The magnetization curve of the spin-½ Heisenberg ladder with second-neighbour leg bonds

Each cell n ∈ ℤ has spins aₙ and bₙ of length ½ (ħ = 1), and

H = H₀ − h Sᶻ_total, with H₀ = Σₙ [aₙ·aₙ₊₁ + bₙ·bₙ₊₁ + 0.75 aₙ·bₙ + aₙ·aₙ₊₂ + bₙ·bₙ₊₂].

Bound M, the ground state's Sᶻ per cell, for h ≥ 0.

Bounds on energies, M and h are rounded outwards (lower ones down, upper ones up). Widths come from the printed bounds.

Let e(h) be the ground-state energy per cell. At h = 1.2, the translates of

K = 0.55 a₂·a₃ + 0.45 a₃·a₄ + 0.45 b₁·b₂ + 0.55 b₂·b₃ + 0.375 a₂·b₂ + 0.375 a₃·b₃ + a₂·a₄ + b₁·b₃ − 0.65 aᶻ₂ − 0.1 aᶻ₃ − 0.45 aᶻ₄ − 0.45 bᶻ₁ − 0.1 bᶻ₂ − 0.65 bᶻ₃

add up to H. The lowest sectors of K begin at −1.539 for total Sᶻ = −1 (15 states), −1.6735 for 0 (20), −1.6737 for 1 (15) and −0.980 for 2 (6). So e(1.2) ≥ −1.674.

Below, L ≤ e comes in the same way from clusters of up to eleven spins, with optimized weights. These are separate certificates, which are not printed, and L(1.2) = −1.34 improves on the bound from K. A matrix-product state with ⟨H₀⟩ ≤ ε and magnetization m (both rounded safely) gives e ≤ U = ε − hm, rounded up. Reversing all spins shows that M ≥ 0 for h > 0. A ground state at h is a trial state at h′, so (h′ − h)M ≤ U(h) − L(h′), and the best h′ on each side gives the last column. A cluster certificate proves M = 1 for h > 3.876.

h | ε | m | U | L | proved M
0 | −1.1198 | 0 | −1.1198 | −1.225 | within ±0.19
0.3 | −1.1198 | 0 | −1.1198 | −1.232 | 0 to 0.25
0.6 | −1.0894 | 0.0535 | −1.1215 | −1.252 | 0 to 0.33
0.9 | −1.022 | 0.1459 | −1.1533 | −1.287 | 0 to 0.38
1.2 | −0.9471 | 0.2172 | −1.2077 | −1.34 | 0 to 0.44
1.5 | −0.8527 | 0.2872 | −1.2835 | −1.417 | 0.04 to 0.50
1.8 | −0.7382 | 0.3566 | −1.38 | −1.507 | 0.10 to 0.56
2.1 | −0.5945 | 0.4302 | −1.4979 | −1.607 | 0.17 to 0.63
2.4 | −0.4421 | 0.5 | −1.6421 | −1.731 | 0.25 to 0.68
2.7 | −0.2382 | 0.5784 | −1.7998 | −1.879 | 0.32 to 0.74
3 | 0.0122 | 0.6666 | −1.9876 | −2.056 | 0.42 to 0.80
3.3 | 0.2761 | 0.75 | −2.1989 | −2.248 | 0.53 to 0.86
3.6 | 0.6499 | 0.8573 | −2.4363 | −2.463 | 0.63 to 0.93
3.9 | 1.1875 | 1 | −2.7125 | −2.7125 | 1

The trial states stay at m ≈ 0 from h = 0 to 0.3, but with U − L up to 0.1122 there, M is held only loosely. The trial state at h = 0 has, averaged over n, ⟨aₙ·aₙ₊₁⟩ = −0.105, ⟨bₙ·bₙ₊₁⟩ = −0.105, ⟨aₙ·bₙ⟩ = −0.416, ⟨aₙ·aₙ₊₂⟩ = −0.299 and ⟨bₙ·bₙ₊₂⟩ = −0.299.

At h = 0.3, the rows 0 and 1.2 give (−1.225 + 1.1198)/0.3 ≤ M ≤ (−1.1198 + 1.34)/0.9. That interval depends on the cluster (a run of sites in the order a₁, b₁, a₂, …) as follows.

best of up to three clusters of each length, by the sum of both L | L(0) | L(1.2) | M(0.3) | width, as a part of saturation | time
a₁…b₃ | −1.572 | −1.593 | 0 to 0.53 | 53% | 0.09 s
a₁…a₄ | −1.57 | −1.577 | 0 to 0.51 | 51% | 0.2 s
b₁…a₅ | −1.567 | −1.567 | 0 to 0.50 | 50% | 0.5 s
a₁…a₅ | −1.365 | −1.463 | 0 to 0.39 | 39% | 1 s
a₁…b₅ | −1.241 | −1.352 | 0 to 0.26 | 26% | 2 s
first table (up to 11 spins) | −1.225 | −1.34 | 0 to 0.25 | 25% | 8 s

The rounded table can't prove an exactly flat plateau, but it limits how wide one can be. A state of magnetization M has ⟨H₀⟩ ≥ L + hM for every row of the first table. To be a ground state it must lie at or below every trial energy, which is possible only between the fields listed here for chosen values of M.

M | ⟨H₀⟩ ≥ | lowest h | highest h
0 | −1.225 | 0 | (−0.9471 + 1.225)/0.2172 ≤ 1.28
1/2 | −0.529 | (−0.529 + 0.8527)/(0.5 − 0.2872) ≥ 1.52 | (0.2761 + 0.529)/(0.75 − 0.5) ≤ 3.23